Temple's bound for H₉⁸⁺ as a nonagon

Nuclei 1–9, each of charge 1, are fixed in order around a regular nonagon of side 1 about the origin of the xy plane, with 1 on the x axis. An electron in ℝ³, at distances r₁, …, r₉ from them, has H = −½Δ − 1/r₁ − … − 1/r₉ in atomic units. We enclose its ground energy E from a trial function's mean ⟨H⟩ and variance σ².

Bounds are rounded outwards (lower ones down, upper ones up), and gaps come from the printed numbers. Each basis's ⟨H⟩ and Eckart's numerator are rounded up, and ρ and Eckart's denominator down.

The point group D₉h makes all 9 sites equivalent. The distances, which the sums use unrounded, are
site | to 1–9 | others' charge/distance, summed | ⟨H⟩ in its 1s orbital
1 | 1 (×2), 1.88 (×2), 2.53 (×2), 2.88 (×2) | 4.55 | −4.41

The ground state has no node, so the group leaves it unchanged, and all trial functions below are invariant too. If ρ is at most the next level of that symmetry, then ⟨(H−E)(H−ρ)⟩ ≥ 0, so E ≥ ⟨H⟩ − σ²/(ρ − ⟨H⟩) once ⟨H⟩ < ρ. Birman–Schwinger with N Sturmian shells on each of the 9 sites and a bounded tail certifies these floors under the first three such levels:
N | lowest | second | third | time
2 | −7.49 | −5.47 | −5.25 | 10 ms
4 | −5.65 | −3.74 | −3.04 | 9 ms
6 | −5.52 | −3.51 | −2.85 | 10 ms
8 | −5.50 | −3.48 | −2.83 | 20 ms
12 | −5.50 | −3.47 | −2.82 | 70 ms
20 | −5.489 | −3.468 | −2.815 | 1.1 s
So take ρ = −3.47.

As a first trial function u, add up
10e^(−rᵢ²) + 7e^(−6rᵢ²) for i = 1–9.
With T = −½Δ and V = T − H, normalized u has ⟨T⟩ = 1.07, ⟨V⟩ = 6.36, ‖Tu‖² = 3.64, 2⟨Tu,Vu⟩ = 18.04 and ⟨V²⟩ = 43.52. So ⟨H⟩ is in [−5.29, −5.28] and σ² = ‖Hu‖² − ⟨H⟩² ≈ 3.64 − 18.04 + 43.52 − 27.92, from unrounded integrals, is at most 1.20, which gives E ≥ −5.29 − 1.20/1.81 ≥ −5.96.

Now give each site Gaussians with exponents 0.05×2.5ʲ, j = 0–31 for s, 1–10 for p, 1–6 for d and 2–4 for f, and keep their combinations of that symmetry; the interval integrals take 9.0 s. Temple uses the Ritz vector, and Lehmann's bound is Temple's maximized over the basis, which grows in j or in angular momentum, whichever gives the smaller σ². The split is the percentage of σ² within 0.08 of a site, from 0.08 to 0.8, and beyond 0.8 (uncertified).
basis | size | ⟨H⟩ | σ² ≤ | split | Temple | Lehmann | its gap/(−E)
s, j≤3 | 4 | −5.236 | 1.56 | 27/48/25 | −6.12 | −6.02 | 14%
s, j≤6 | 7 | −5.314 | 0.881 | 50/26/24 | −5.80 | −5.76 | 8.1%
s, j≤10 | 11 | −5.316 | 0.475 | 20/37/43 | −5.58 | −5.56 | 4.4%
sp, j≤10 | 21 | −5.4765 | 0.146 | 57/14/29 | −5.550 | −5.537 | 1.1%
sp, j≤15 | 26 | −5.4766 | 0.0728 | 14/28/58 | −5.513 | −5.496 | 0.35%
spd, j≤15 | 38 | −5.48730 | 0.0134 | 60/9/31 | −5.4940 | −5.4933 | 0.11%
spd, j≤20 | 43 | −5.48730 | 0.00640 | 17/19/64 | −5.4905 | −5.4890 | 0.031%
spdf, j≤20 | 49 | −5.487869 | 0.00155 | 56/11/33 | −5.48864 | −5.48856 | 0.013%
spdf, j≤25 | 54 | −5.487869 | 0.000797 | 15/22/63 | −5.48827 | −5.48818 | 0.0057%
spdf, j≤31 | 60 | −5.487869 | 0.000725 | 6/24/70 | −5.48823 | −5.48814 | 0.0049%
In the last row Temple's bound is 0.000725/2.02 ≈ 0.00036 under ⟨H⟩, and beats the Sturmian floor −5.489.

Raising the top exponent from 46566 to 4.5×10⁶ divides σ² by 2.1 and lifts Temple's bound by 0.0035, while the unrounded ⟨H⟩ moves by 6×10⁻⁹. In the row sp, j≤15, Lehmann's vector cuts Temple's error, measured from −5.487869, 3.1-fold although only 94% of it is the wanted state; 6% is the last row's second Ritz state, at −3.47.

Leaving out some of the 60 functions moves the two unrounded bounds as follows:
left out | ⟨H⟩ rises by | Lehmann falls by
j>10 | 6.3×10⁻⁶ | 0.0086
exponents up to 0.125 | 3.9×10⁻⁶ | 8.3×10⁻⁶
p | 0.0048 | 0.0028
d | 0.0013 | 0.0014
f | 0.00056 | 0.00032

With ρ = −5.47 from N = 2, Temple's last gap would be 0.041 in place of 0.00036. Ignoring symmetry, ρ couldn't exceed the first excited level, about −4.892 (uncertified), which would widen the gap at least 3.3-fold. Lehmann's method with two levels under ρ = −2.82 gives E ≥ −5.48806. Its floor for the second level of this symmetry is no better than the Sturmian one, which, with the second Ritz value, puts that level in [−3.46800, −3.46716], which is [2.0198, 2.0209] above E. By Eckart's inequality, at most (⟨H⟩ − E)/(ρ − E) ≤ 0.00020/2.01 ≤ 0.00010 of the last Ritz vector's squared norm lies outside the true state. Altogether −5.48806 ≤ E ≤ −5.487869.